A ground-state bootstrap for the Ising chain with a Dzyaloshinskii–Moriya term

Each site n ∈ ℤ has a spin ½, with Pauli matrices Xₙ, Yₙ, Zₙ, and

H = Σₙ [−XₙXₙ₊₁ + 0.5 ZₙXₙ₊₁ − 0.5 XₙZₙ₊₁ − Zₙ].

Without a trial state, bound ⟨Zₙ⟩ and the energy per site, e, in every translation-invariant ground state.

Bounds are rounded outwards (lower ones down, upper ones up). Widths and percentages come from the printed bounds.

A ground state is stationary and no local operator A can lower its energy, so ⟨[H, A]⟩ = 0 and ⟨A†[H, A]⟩ ≥ 0. Here

[H, Xₙ] = 2i(−Yₙ − 0.5Xₙ₋₁Yₙ + 0.5YₙXₙ₊₁),
[H, Yₙ] = 2i(Xₙ + 0.5Xₙ₋₁Xₙ − Xₙ₋₁Zₙ + 0.5Zₙ₋₁Zₙ − 0.5XₙXₙ₊₁ − ZₙXₙ₊₁ − 0.5ZₙZₙ₊₁),
[H, Zₙ] = 2i(Xₙ₋₁Yₙ − 0.5Zₙ₋₁Yₙ + YₙXₙ₊₁ + 0.5YₙZₙ₊₁).

A semidefinite program over locally translation-invariant density matrices on three spins gives only ⟨Zₙ⟩ ≥ −1. Each line adds one equation, or the real part of one inequality, rescaled and with its strings translated to the origin. It was picked for its gain and brevity, from up to 12 violated ones tried at that step. Its value at the previous optimum and the program's new bound follow. Any last steps that gained almost nothing are left out.
- A = 2X₁X₂ + iX₁Y₂ + iY₁X₂: ⟨16Z₁ + 4X₁X₂ + 6X₁Z₂ − 2Y₁Y₂ − 6Z₁X₂ − 8Z₁Z₂ + X₁Z₃ − Z₁X₃ − 2X₁Z₂Z₃ + 2Z₁Z₂X₃⟩ ≥ 8 (was −24.00), and now ⟨Zₙ⟩ ≥ −0.152.
- A = 2X₁ + iY₁: ⟨5Z₁ + 2X₁X₂ + 3X₁Z₂ − 3Z₁X₂⟩ ≥ 4 (was 2.46), and now ⟨Zₙ⟩ ≥ −0.082.
- A = Z₁Y₂: ⟨Z₁ + 2Z₁X₂ + 2X₁Y₂Y₃ − Z₁X₂X₃ − Z₁Y₂Y₃ − 2Z₁Z₂X₃ − Z₁Z₂Z₃⟩ = 0 (was −1.90), and now ⟨Zₙ⟩ ≥ −0.005.
- A = Y₁Z₂: ⟨Z₁ − 2X₁Z₂ − X₁X₂Z₃ + 2X₁Z₂Z₃ − 2Y₁Y₂X₃ − Y₁Y₂Z₃ − Z₁Z₂Z₃⟩ = 0 (was −1.96), and now ⟨Zₙ⟩ ≥ 0.041.

Starting afresh from ⟨Zₙ⟩ ≤ 1:
- A = X₁Y₂: ⟨X₁ − 2Z₁ + 2X₁X₂ − 2Y₁Y₂ − X₁X₂X₃ − X₁Y₂Y₃ − 2X₁Z₂X₃ − X₁Z₂Z₃⟩ = 0 (was −2.00), and now ⟨Zₙ⟩ ≤ 0.911.
- A = Y₁Z₂: ⟨Z₁ − 2X₁Z₂ − X₁X₂Z₃ + 2X₁Z₂Z₃ − 2Y₁Y₂X₃ − Y₁Y₂Z₃ − Z₁Z₂Z₃⟩ = 0 (was −0.20), and now ⟨Zₙ⟩ ≤ 0.899.
- A = Z₁Y₂: ⟨Z₁ + 2Z₁X₂ + 2X₁Y₂Y₃ − Z₁X₂X₃ − Z₁Y₂Y₃ − 2Z₁Z₂X₃ − Z₁Z₂Z₃⟩ = 0 (was −0.35), and now ⟨Zₙ⟩ ≤ 0.875.

Starting afresh from e ≤ 1.334:
- A = 2Z₁ − iX₁Y₂ − 2iY₁X₂: ⟨36Z₁ + 36X₁X₂ + 11X₁Z₂ − 8Y₁Y₂ − 13Z₁X₂ − 8Z₁Z₂ − 16X₁X₃ + 4X₁Z₃ + 4Z₁X₃⟩ ≥ 16 (was −66.67), and now e ≤ 0.148.
- A = 2X₂ + 2iY₂ + X₁X₂: ⟨4X₁ − 12Z₁ − 8X₁X₂ − 11X₁Z₂ − 2Y₁Y₂ + 7Z₁X₂ − 2X₁X₃ + 2X₁Z₂X₃⟩ ≤ −10 (was 4.35), and now e ≤ −0.450.
- A = Y₁: ⟨X₁ − X₁Z₂ − Z₁X₂⟩ = 0 (was −0.89), and now e ≤ −0.588.

The state may be averaged over complex conjugation and over the Pauli strings that commute with H, which settles many equations. With the remaining ones that fit the window (for single strings A within it), and the inequalities of all A on k adjacent spins, the bounds are as follows. Widths are those of e, relative to the estimate |e| ≈ 1.2733 from the trial state below.

spins | k | equations | ⟨Zₙ⟩ | e | width / |e| | time
3 | 2 | 6 | 0.234 to 0.870 | −1.334 to −1.068 | 21% | 0.06 s
4 | 3 | 22 | 0.566 to 0.805 | −1.307 to −1.233 | 5.8% | 0.5 s
5 | 3 | 93 | 0.593 to 0.776 | −1.295 to −1.247 | 3.8% | 1 s
6 | 3 | 376 | 0.596 to 0.759 | −1.288 to −1.253 | 2.7% | 35 s

A matrix-product state of bond dimension 32 has ⟨Zₙ⟩ = 0.6389 and proves e ≤ −1.2733. On five spins:

conditions | ⟨Zₙ⟩
equations only | −0.816 to 0.788
equations, k = 1 | 0.139 to 0.788
equations, k = 2 | 0.322 to 0.788
equations, k = 3 | 0.593 to 0.776
e ≤ −1.2733 only | 0.471 to 0.803
equations, k = 3, e ≤ −1.2733 | 0.593 to 0.710

The interval from commutators, of width 0.183, is 1.8 times narrower than the one from the trial energy, of width 0.332. On five spins positivity alone gives e ≥ −1.295, and commutators add nothing to these digits. Without a trial state, the best bounds are 0.596 ≤ ⟨Zₙ⟩ ≤ 0.759 and −1.288 ≤ e ≤ −1.253. They come from the first table's row for six spins. The programs' certificates are not printed.